Quantum bond vibrations in a C₁₃H₁₁⁺ skeleton with one six-membered ring and one seven-membered ring

In a Su–Schrieffer–Heeger model without Coulomb terms, 12 π electrons in all, each of spin ½, move on 13 carbon atoms, bonded along 1–2–3–4–5–6–7–1, 4–8–9–10–11–12–13–8. The one-electron matrix h has −t on each of the 14 bonds, and each t is the coordinate of its own untruncated oscillator, with the potential (t − 1)²/κ and the quantum ω. In units of an unstrained bond's hopping, κ = 0.5 and ω = 0.1. Enclose the ground energy E, counted from the free oscillators' zero-point energy.

Bounds are rounded outwards (lower ones down, upper ones up), and both terms of a bond's energy are rounded so as to lower it. The tables' gaps come from the printed numbers.

At t = 1, det(x + h) = (x − 1)(x + 1)(x³ + x² − 2x − 1)(x⁸ − x⁷ − 10x⁶ + 9x⁵ + 31x⁴ − 23x³ − 32x² + 15x + 8). The occupied Hückel levels are −2.271, −1.903, −1.434, −1.247, −1.000, −0.842, which before rounding give −17.393. A Lewis structure that doubles 1–7, 3–4, 5–6, 8–13, 9–10, 11–12, at t = 1.5, gives E ≤ −6·2.5 = −15.

At any geometry the electrons' energy is at least −tr|X| − μ, with X = h − μ, and tr|X| ≤ tr(A + XA⁻¹X)/2 for every matrix A > 0. That is quadratic in the t's, so H lies above a set of softened harmonic oscillators. For μ = 0 and a diagonal A, each atom adds −A/2. A bond gains −ct², with c the mean of 1/A on its two atoms, and its ground energy is −c/(1 − κc) + (ω/2)(√(1 − κc) − 1).
A = 2, as in McClelland's bound, gives E ≥ −13·1 − 14(0.6667 + 0.0067) = −22.4276. Better, take A = 1.9 on the eleven atoms with two bonds and 2.3 on the two atoms with three bonds:
nine bonds of type 2–2: c = 10/19, 1 − κc = 14/19, energy −0.7143 − 0.0071
four bonds of type 2–3: c = 210/437, 1 − κc = 332/437, energy −0.6326 − 0.0065
one bond of type 3–3: c = 10/23, 1 − κc = 18/23, energy −0.5556 − 0.0058
So E ≥ −(11·1.9 + 2·2.3)/2 − 9·0.7214 − 4·0.6391 − 1·0.5614 = −22.3604.

From above, relaxing the bonds to t = 1 + κp, with p the bond order, moves the levels to −2.93, −2.53, −1.86, −1.65, −1.34, −1.13, at an elastic cost of 2.742. From the unrounded levels, that determinant gives E ≤ −20.131, and mixing in states with one phonon and one electron–hole pair gives E ≤ −20.165 (30 ms). The unrounded levels' HOMO–LUMO gap goes from 1.200 to 1.602. The tables give upper minus lower bound relative to the upper bound's gain over Hückel, here 2.772. The choice A = |X|, with μ at the Fermi level, makes the inequality exact at one geometry. At the relaxed one its diagonal is 1.73, 1.75, 1.70, 2.01, 1.70, 1.75, 1.73, 2.04, 1.73, 1.78, 1.76, 1.78, 1.73. The first two rows are worked above, and each later bound is a separate certificate with a full matrix A.
A | E ≥ | gap
a number | −22.4276 | 82%
by number of bonds | −22.3604 | 79%
|X| with every t ≈ 1.31 | −20.280 | 4.1%
|X| at the relaxed geometry | −20.267 | 3.7%
optimized (80 ms) | −20.266 | 3.6%

At the relaxed geometry the comparison potential touches the true one and is convex, so for classical nuclei that geometry is the global minimum (to 10⁻⁶ in energy). The optimized A leaves frequencies of 0.74, 0.75, 0.77, 0.77, 0.79, 0.79, 0.80, 0.80, 0.84, 0.84, 0.85, 0.85, 0.86, 0.88 times ω. Against the determinant it loses 0.135, 0.69% of that in the potential's minimum and 99.31% in zero-point energy, while the phonon admixture gains 0.034. Uncertified:
bonds | Hückel p | relaxed t | mean t in the lower bound
1–2, 6–7 | 0.63 | 1.31 | 1.31
1–7 | 0.65 | 1.33 | 1.33
2–3, 5–6, 10–11, 11–12 | 0.66 | 1.33 | 1.33
3–4, 4–5 | 0.59 | 1.30 | 1.29
4–8 | 0.39 | 1.18 | 1.18
8–9, 8–13 | 0.61 | 1.31 | 1.31
9–10, 12–13 | 0.68 | 1.34 | 1.34

one change | range of relaxed t | E ≥, relaxed A | E ≥, optimized A | E ≤ | gap
ω = 0.03 | as above | −20.173 | −20.173 | −20.142 | 1.1%
ω = 0.3 | as above | −20.536 | −20.528 | −20.225 | 11%
ω = 0.5 | as above | −20.806 | −20.784 | −20.276 | 18%
ω = 1 | as above | −21.479 | −21.399 | −20.377 | 34%
κ = 0.1 | 1.04 to 1.07 | −17.971 | −17.971 | −17.948 | 4.1%
κ = 0.2 | 1.08 to 1.14 | −18.547 | −18.547 | −18.503 | 4.0%
κ = 0.3 | 1.11 to 1.20 | −19.122 | −19.122 | −19.058 | 3.8%
κ = 1.2 | 1.39 to 1.81 | −24.249 | −24.245 | −24.037 | 3.1%
κ = 1.5 | 1.46 to 2.02 | −25.951 | −25.945 | −25.695 | 3.0%